The scattering parameter of the Woods–Saxon potential of radius 12 in the d wave, bounded by its Born series

In the continuum in three dimensions, H = −∇² + g v(r) (ħ = 1, mass ½), with v(r) = 1/(1 + e^(r − 12)). At zero energy and ℓ = 2 the radial function R approaches r² − a/r³. How tightly do N Born terms confine a at g = −0.087 and g = 0.2, and what changes with ℓ = 3?

Bounds are rounded outwards (lower ones down, upper ones up), as is the limit on the eigenvalues x, but coefficients in formulas go to the nearest. Percentages, except shares of μ, come from the printed numbers.

In the Born series a = m₀g − m₁g² + m₂g³ − …, each order inserts v and the zero-energy Green function min(r, s)²/(5 max(r, s)³) once more. Piecewise Taylor polynomials enclose these nested integrals in 1.3 s:

m₀ = ∫ r⁶ v dr/5 ≈ 1596897
m₁ ≈ 8147661, m₂ ≈ 5.198734×10⁷, m₃ ≈ 3.475266×10⁸, m₄ ≈ 2.354756×10⁹, m₅ ≈ 1.602549×10¹⁰, m₆ ≈ 1.092265×10¹¹

These are moments of a positive measure μ on the eigenvalues x of the Birman–Schwinger kernel K = √v (−∇²)⁻¹ √v, and a = ∫ g dμ/(1 + gx). Here Tr K ≈ 14.729 and Tr K² ≈ 55.476, which exceeds each x², so 0 < x < 1/0.134. For g > −0.134, Jensen's inequality for dμ shows that 1596900g/(1 + 5.10218g) is below a for repulsion and above it for attraction. For x dμ it gives a ≤ 1596900g − 8147660g²/(1 + 6.38065g). For (1 − 0.134x)dμ, whose mean is (m₁ − 0.134m₂)/(m₀ − 0.134m₁) ≈ 2.33881, it gives a ≥ 735670g/(1 + 2.33881g) + 861227g/(1 + 500g/67). With m₀m₂ − m₁² ≈ 1.6634×10¹³, m₀m₃ − m₁m₂ ≈ 1.3139×10¹⁴ and m₁m₃ − m₂² ≈ 1.2884×10¹⁴, the two-point Gauss rule sharpens the first formula to (1596900g + 4465890g²)/(1 + 7.89879g + 7.74583g²). Decimals are shown rounded, while these formulas, the Born sums and the bounds use unrounded ones. The tables use such rules for N moments, fixing nodes at the ends of the range as needed (Radau, Lobatto), and gaps are relative to a as found by direct integration.

At g = −0.087 the sector has no bound state, since 0.087 < 0.134:
N | Born sum | lower | upper | gap
1 | −138930 | −396099 | −138930 | 91%
2 | −200600 | −314755 | −249824 | 23%
3 | −234834 | −293975 | −277549 | 5.8%
4 | −254743 | −287212 | −283032 | 1.5%
5 | −266480 | −284177 | −283520 | 0.23%
6 | −273429 | −283624 | −283560.4 | 0.022%
7 | −277550 | −283565.7 | −283562.384 | 0.0012%
Direct integration (uncertified) gives −283562.480, so the four-term sum misses by 10% and the Gauss rule by 0.19%.

At g = 0.2 the series diverges, its radius being below m₀/m₁ ≈ 0.1960:
N | Born sum | lower | upper | gap
1 | 319379 | 128134 | 319380 | 111%
2 | −6527 | 158074 | 188627 | 18%
3 | 409400 | 169348 | 176195 | 4.0%
4 | −146700 | 172347 | 173869 | 0.88%
5 | 606900 | 172551 | 172772 | 0.13%
6 | −418800 | 172718.1 | 172747 | 0.017%
7 | 979300 | 172719.9 | 172722.32 | 0.0014%
Direct integration (uncertified) gives 172721.98, so the upper bound has 75% of the slack at N = 4.

With ℓ = 3, R approaches r³ − a/r⁴:
m₀ = ∫ r⁸ v dr/7 ≈ 1.752925×10⁸
m₁ ≈ 4.322715×10⁸, m₂ ≈ 1.549029×10⁹, m₃ ≈ 6.026900×10⁹
Now Tr K ≈ 10.521 and Tr K² ≈ 21.473, so 0 < x < 1/0.21. For g > −0.21, (1.15114×10⁸ g)/(1 + 1.26575g) + (6.01790×10⁷ g)/(1 + 100g/21) ≤ a ≤ 1.75293×10⁸ g − (4.32271×10⁸ g²)/(1 + 3.58346g). At g = −0.087 that is −20192972 ≤ a ≤ −20004413, around the integrated −20072809, a gap of 0.94% instead of 5.8%. The Gauss rule (1.75293×10⁸ g + 3.68623×10⁸ g²)/(1 + 4.56890g + 2.43009g²) gives a ≤ −20068230. Numerically, the largest x is 1/0.2461 instead of 1/0.1466, and its share of μ 50% instead of 68%.